Consistent marginals for the spin-1 Heisenberg comb with rhombic anisotropy and a field along x

Each cell n ∈ ℤ has spins aₙ and bₙ of length 1 (ħ = 1), and

H = Σₙ [aₙ·aₙ₊₁ + 1.5 aₙ·bₙ − [(aˣₙ)² − (aʸₙ)²] − [(bˣₙ)² − (bʸₙ)²] − 1.5 (aˣₙ + bˣₙ)].

Bound the ground-state energy per cell, e, by requiring a cluster's density matrix to look translation invariant.

Gaps and percentages come from the printed, rounded numbers, unless stated otherwise.

On the consecutive sites a₁, b₁, a₂, b₂, a₃ (written a₁…a₃), sharing each term equally among its copies gives

K = (1/2) (a₁·a₂ + a₂·a₃) + (3/4) (a₁·b₁ + a₂·b₂) − (1/3) [(aˣ₁)² − (aʸ₁)² + (aˣ₂)² − (aʸ₂)² + (aˣ₃)² − (aʸ₃)²] − (1/2) [(bˣ₁)² − (bʸ₁)² + (bˣ₂)² − (bʸ₂)² + aˣ₁ + aˣ₂ + aˣ₃] − (3/4) (bˣ₁ + bˣ₂),

whose translates add up to H. The lowest of the 243 levels of K is −4.9321. So e ≥ −4.933 (bounds are verified and rounded outwards). Averaged over translations, the true state has the same reduced density matrix (marginal) on a₁b₁a₂ and a₂b₂a₃, and minimizing ⟨K⟩ under that condition raises the bound to −4.414. To see what matters, each row below requires one more operator to have the same mean on all its copies in the cluster. Each was picked for its gain and simplicity, from up to 13 tried at that step. Any last rows that gained almost nothing are left out.

operator | copies' means in the previous optimal density matrix | e ≥ | part of the full gain so far | lost if only this row is dropped (from unrounded values)
aˣₙ | 0.53, −0.75, 0.91 | −4.55701 | 72% | 59%
(aˣₙ)² − (aʸₙ)² | 0.48, 0.37, 0.62 | −4.506 | 82% | 20%
aₙ·aₙ₊₁ | −1.00, −1.42 | −4.461 | 91% | 1%
aₙ·bₙ | −1.06, −0.81 | −4.452 | 93% | 4%
bᶻₙaᶻₙ₊₁ | 0.28, 0.39 | −4.445 | 94% | 3%
bˣₙaˣₙ₊₁ | 0.24, 0.37 | −4.436 | 96% | 2%

The multipliers of these conditions add terms that cancel between translates. Rounded, they give the certificate

K′ = 0.6 a₁·a₂ + 0.4 a₂·a₃ + 0.6 a₁·b₁ + 0.9 a₂·b₂ − 0.25 [(aˣ₁)² − (aʸ₁)²] − 0.8 [(aˣ₂)² − (aʸ₂)²] + 0.05 [(aˣ₃)² − (aʸ₃)²] − 0.5 [(bˣ₁)² − (bʸ₁)²] − 0.5 [(bˣ₂)² − (bʸ₂)²] − 0.6 aˣ₁ − 0.8 aˣ₂ − 0.1 aˣ₃ − 0.75 bˣ₁ − 0.75 bˣ₂ − 0.2 bᶻ₁aᶻ₂ + 0.2 bᶻ₂aᶻ₃ − 0.15 bˣ₁aˣ₂ + 0.15 bˣ₂aˣ₃.

The lowest of the 243 levels of K′ is −4.4635. So e ≥ −4.464. The last row's −4.436 uses the multipliers before rounding, and the full −4.414 uses all the conditions, in separate certificates.

Matrix-product states of bond dimension χ give e ≤ −4.217 (χ = 2), −4.294 (χ = 4), −4.299 (χ = 8) and −4.300 (χ = 16 to 32). The best product state found has −3.820, so the correlation energy is about 0.480. The table's three lower bounds impose no condition, equal means for the terms of H, and equal marginals. The gap from the third to −4.300 is given relative to the correlation energy.

best cluster tried of each length | states | no condition | terms of H | marginals | gap | time
a₁b₁a₂ | 27 | −5.775 | −4.796 | −4.781 | 100% | 0.2 s
a₁…b₂ | 81 | −4.699 | −4.699 | −4.699 | 83% | 0.04 s
a₁…a₃ | 243 | −4.933 | −4.447 | −4.414 | 24% | 1 s

Hence −4.414 ≤ e ≤ −4.300. The lower bound comes from the marginals on a₁…a₃, by a separate certificate that is not printed. On a₁…a₃, operators outside H close 22% of the gap left at −4.447.

uncertified mean | optimum on 5 spins | trial state
aₙ·aₙ₊₁ | −1.161 | −1.040
aₙ·bₙ | −0.874 | −0.937
(aˣₙ)² − (aʸₙ)² | 0.456 | 0.482
(bˣₙ)² − (bʸₙ)² | 0.662 | 0.682
aˣₙ | 0.031 | 0.025
bˣₙ | 0.519 | 0.436
bᶻₙaᶻₙ₊₁ | 0.287 | 0.173
bˣₙaˣₙ₊₁ | 0.281 | 0.359

The optimum has entropy 0.68 bits on a₁…a₃ but 1.55 on a₁b₁a₂, a drop that no translation-invariant state can have.

With coefficient g on O = aˣₙ + bˣₙ, equal marginals within a₁…a₃ and freshly optimized trial states with χ ≤ 16 give:

g | e ≥ | e ≤ | product state | gap | ⟨O⟩ at the optimum | in the trial state
−0.375 | −4.168 | −4.119 | −3.623 | 9.9% | 0.041 | 0.029
−0.75 | −4.195 | −4.138 | −3.642 | 11% | 0.112 | 0.076
−1.5 | −4.414 | −4.300 | −3.820 | 24% | 0.549 | 0.461
−2.25 | −4.989 | −4.852 | −4.449 | 34% | 0.915 | 0.922
−3 | −5.737 | −5.627 | −5.358 | 41% | 1.077 | 1.142